The best order of 6 unequal ions in a quartic well

6 classical particles move on the x axis: 1 of kind A (charge q = 2, trap energy 0.5x⁴), 3 of kind B (charge q = 3, trap energy 0.75x⁴), 1 of kind C (charge q = 4, trap energy x⁴) and 1 of kind D (charge q = 6, trap energy 1.5x⁴). A pair at distance r adds qq′/r. Find the order in the ground state, and enclose its energy E₀.

Bounds, including the cost of other orders, are rounded outwards (lower ones down, upper ones up), and the closest rival's energy down and its slack up. Percentages come from the printed bounds.

In a fixed order each pair energy is convex in x′ − x, so it lies above its tangent at trial positions, a constant force qq′/r². The particles then decouple. With G the net force on one from the others, minimizing qx⁴/4 − Gx gives E ≥ E_trial − Σ [qx⁴/4 − Gx + ¾(G⁴/q)^(1/3)] for that whole order. Take ADBBCB at −2.17, −1.31, −0.34, 0.44, 1.26, 2.05. For each later particle, a row gives the distance, the pair energy and the force on that particle.
A₁ | 0.86, 13.953, 16.225 | 1.83, 3.279, 1.792 | 2.61, 2.299, 0.881 | 3.43, 2.332, 0.68 | 4.22, 1.422, 0.337
D₂ | 0.97, 18.557, 19.131 | 1.75, 10.286, 5.878 | 2.57, 9.339, 3.634 | 3.36, 5.357, 1.594
B₃ | 0.78, 11.538, 14.793 | 1.6, 7.5, 4.688 | 2.39, 3.766, 1.576
B₄ | 0.82, 14.634, 17.847 | 1.61, 5.59, 3.472
C₅ | 0.79, 15.19, 19.228
particle | G | qx³ | slack
A₁ | −19.915 | −20.437 | 0.00484
D₂ | −14.012 | −13.489 | 0.00440
B₃ | −0.134 | −0.118 | 0.000121
B₄ | 0.233 | 0.256 | 0.000149
C₅ | 7.621 | 8.002 | 0.00384
B₆ | 26.207 | 25.845 | 0.00172
The rows' pair energies sum to 23.285 + 43.539 + 22.804 + 20.224 + 15.19, and the trap adds 31.309. The minimum for ADBBCB is therefore in [156.335, 156.351].

trial for ADBBCB | lower | upper | gap/E₀
equal spacing 0.8 from −2, matched to the equilibrium | 138 | 158 | 13%
equilibrium rounded to 0.1 | 148.5 | 156.8 | 5.3%
equilibrium rounded to 0.01 | 156.335 | 156.351 | 0.010%
equilibrium rounded to 0.001 | 156.3455 | 156.3467 | 0.00077%

The closest rival, ADBBBC, taken at −2.17, −1.32, −0.35, 0.42, 1.16, 1.95, has the unbalanced forces 0.109, 0.162, −0.325, 0.236, −0.06, −0.321, so it can't go below its energy less its slack, 156.527 − 0.051 = 156.476. Certifying all 60 orders (up to reflection) at their equilibria, in interval arithmetic, took 0.09 s. The table has the lowest 14 and the highest two.
rank | order | spacings | E, at least
1 | ADBBCB | 0.85, 0.97, 0.78, 0.82, 0.80 | 156.3466
2 | ADBBBC | 0.85, 0.97, 0.77, 0.74, 0.79 | 156.525
3 | ACBBDB | 0.72, 0.81, 0.78, 0.99, 0.93 | 156.607
4 | ADBCBB | 0.85, 0.98, 0.87, 0.81, 0.72 | 156.628
5 | BCBADB | 0.80, 0.82, 0.68, 0.87, 0.93 | 156.632
6 | ACBBBD | 0.71, 0.79, 0.76, 0.76, 0.93 | 156.654
7 | BCABDB | 0.79, 0.72, 0.68, 0.98, 0.93 | 156.755
8 | BCBABD | 0.79, 0.80, 0.66, 0.66, 0.93 | 156.796
9 | BDABBC | 0.93, 0.87, 0.68, 0.73, 0.79 | 156.816
10 | ADCBBB | 0.85, 1.07, 0.86, 0.73, 0.72 | 156.820
11 | BCBBAD | 0.79, 0.81, 0.76, 0.66, 0.83 | 156.830
12 | BCABBD | 0.79, 0.71, 0.66, 0.75, 0.93 | 156.837
13 | ABCBDB | 0.64, 0.79, 0.86, 1.00, 0.94 | 156.875
14 | BBCADB | 0.72, 0.81, 0.77, 0.88, 0.93 | 156.886
59 | BABDCB | 0.63, 0.63, 0.99, 1.06, 0.80 | 158.22
60 | BABDBC | 0.62, 0.63, 0.98, 0.97, 0.80 | 158.30
The first equilibrium's energy is at most 156.3467. So 156.3466 ≤ E₀ ≤ 156.3467, and the ground state is ADBBCB. Any inequivalent order costs at least 0.17 more, about 0.11% of E₀.